Certifying the spin gap of an acyclic C₁₀H₁₂ non-Kekulé diradical in the Hubbard model

The molecule is C₁₀H₁₂, with the SMILES [CH2]C(=C)C(=C)C([CH2])=CC=C. Its 10 carbons, numbered in that order, have one π orbital each, and the nine bonds are 1–2–3, 4–5, 6–7, 8–9–10, 2–4, 4–6 and 6–8. The Hamiltonian is H = −t Σ hᵢⱼ + U Σ nᵢ↑nᵢ↓, where hᵢⱼ = Σσ (c†ᵢσ cⱼσ + h.c.) hops along a bond. Here t = 1 and U = 2, so energies are in units of t.

For 10 π electrons in this finite lattice model, E(S) is the lowest energy with total spin S. Which spin lies lowest, and by how much?

Bounds are rounded outwards (lower ones down, upper ones up). Gaps and ratios come from the rounded numbers.

The Hückel levels are ±2.175, ±1.618, ±1.126, ±0.618 and 0 (twice), so 10 free electrons leave an open shell, with two in the two orbitals at 0. That level is spanned by |1⟩ − |3⟩ and |7⟩ − |8⟩ + |10⟩, which share no atom. Atoms 1, 3, 4, 7, 8 and 10 form one sublattice, against four in the other, so Lieb's theorem gives S = 1, but not the size of the gap. The table has the first four of the six possible spins.

S | multiplets | free electrons | E(S) ≤ (Lanczos vector)
0 | 19,404 | −11.07 | −7.3179
1 | 29,700 | −11.07 | −7.3286
2 | 12,375 | −9.84 | −6.5852
3 | 1,925 | −7.59 | −5.0717

The trial states suggest Δ = E(0) − E(1) ≈ 0.0107, but a positive lower bound on Δ needs a lower bound on E(0) above −7.3286. We minimize ⟨H⟩ over moments for which ⟨A†B⟩ is a positive semidefinite matrix, and verify the dual solution in interval arithmetic. The sector enters as ⟨A†Z⟩ = 0 for Z = Σnᵢ − 10 and the total Sᶻ − S and S⁺, which annihilate a multiplet's top state. Moments are averaged over particle–hole conjugation and the symmetry (1↔3). Rung 0 draws A and B from 1, cᵢσ, nᵢ, nᵢ↑nᵢ↓, cᵢ↑cᵢ↓ and the spins Sᵢ, and each later rung adds a family, all together with adjoints, spin-rotated images and i ↔ j.

rung | added | moments | seconds | E(0) ≥ | E(1) ≥ | Δ ≥ | Δ ≤
0 | – | 177 and 313 | 0.2 | −11.0749 | −11.0749 | −3.7463 | 3.7570
1 | nᵢ↓cᵢ↑ on the 10 atoms | 230 and 423 | 0.3 | −7.9052 | −7.6741 | −0.5766 | 0.3562
2 | Sᶻᵢcⱼ↑ + S⁻ᵢcⱼ↓ on the 9 bonds | 392 and 776 | 1.1 | −7.5388 | −7.4431 | −0.2102 | 0.1252
3 | Sᶻᵢcₖ↑ + S⁻ᵢcₖ↓ on the 11 pairs i, k two bonds apart | 720 and 1473 | 3.4 | −7.4191 | −7.3902 | −0.0905 | 0.0723
4 | nᵢcⱼ↑ on the 9 bonds | 1039 and 2166 | 10 | −7.4114 | −7.3831 | −0.0828 | 0.0652
5 | c†ⱼ↓cᵢ↑cᵢ↓ on the 9 bonds | 1434 and 3011 | 18 | −7.3859 | −7.3628 | −0.0573 | 0.0449

No rung proves Δ > 0: the last leaves 0.0680 between the bounds on E(0), which is 6.4 times the expected gap. The differences of each rung's two lower bounds, −0.2311, −0.0957, −0.0289, −0.0283 and −0.0231 from rung 1 on, are only estimates, and rungs 1, 2, 3, 4 and 5 have the sign opposite to the trial states'.

Fixing Sᶻ = 0 alone could never prove this order, since the triplet has such a component too. At rung 4 the bound with no condition on the spin is −7.4211, against −7.4114 for S = 0.

Some uncertified moments at rung 5, beside the symmetry-averaged trial states', are:

moment | S = 0, optimum | S = 0, trial | S = 1, optimum | S = 1, trial
⟨Sᶻ₁⟩ | 0.000 | 0.000 | 0.289 | 0.293
⟨Sᶻ₂⟩ | 0.000 | 0.000 | −0.066 | −0.070
⟨Sᶻ₄⟩ | 0.000 | 0.000 | 0.035 | 0.037
⟨Sᶻ₅⟩ | 0.000 | 0.000 | −0.052 | −0.071
⟨Sᶻ₆⟩ | 0.000 | 0.000 | −0.053 | −0.059
⟨Sᶻ₇⟩ | 0.000 | 0.000 | 0.215 | 0.220
⟨Sᶻ₈⟩ | 0.000 | 0.000 | 0.198 | 0.210
⟨Sᶻ₉⟩ | 0.000 | 0.000 | −0.059 | −0.066
⟨h₁₂⟩ | 1.204 | 1.217 | 1.204 | 1.212
⟨h₂₄⟩ | 0.720 | 0.681 | 0.721 | 0.698
⟨h₄₅⟩ | 1.520 | 1.570 | 1.512 | 1.546
⟨h₄₆⟩ | 0.754 | 0.703 | 0.751 | 0.720
⟨h₆₇⟩ | 1.304 | 1.350 | 1.311 | 1.337
⟨h₆₈⟩ | 1.034 | 1.008 | 1.021 | 1.012
⟨h₈₉⟩ | 1.115 | 1.097 | 1.100 | 1.092
⟨h₉,₁₀⟩ | 1.418 | 1.433 | 1.425 | 1.438
electrons per orbital at −1.126 | 1.909 | 1.902 | 1.906 | 1.905
electrons per orbital at −0.618 | 1.833 | 1.861 | 1.817 | 1.841
electrons per orbital at 0.000 | 1.000 | 1.000 | 1.000 | 1.000
electrons per orbital at 0.618 | 0.167 | 0.138 | 0.183 | 0.159

For other values of U the first rungs give these lower bounds on Δ.

U | E(1) ≤ | E(0) ≤ | difference | rung 1 | rung 2 | rung 3 | rung 4
1 | −8.994 | −8.991 | 0.003 | −0.301 | −0.106 | −0.046 | −0.042
4 | −5.048 | −5.025 | 0.023 | −0.908 | −0.332 | −0.133 | −0.123
8 | −2.902 | −2.881 | 0.021 | −0.931 | −0.307 | −0.094 | −0.087
16 | −1.514 | −1.501 | 0.013 | −0.629 | −0.182 | −0.034 | −0.030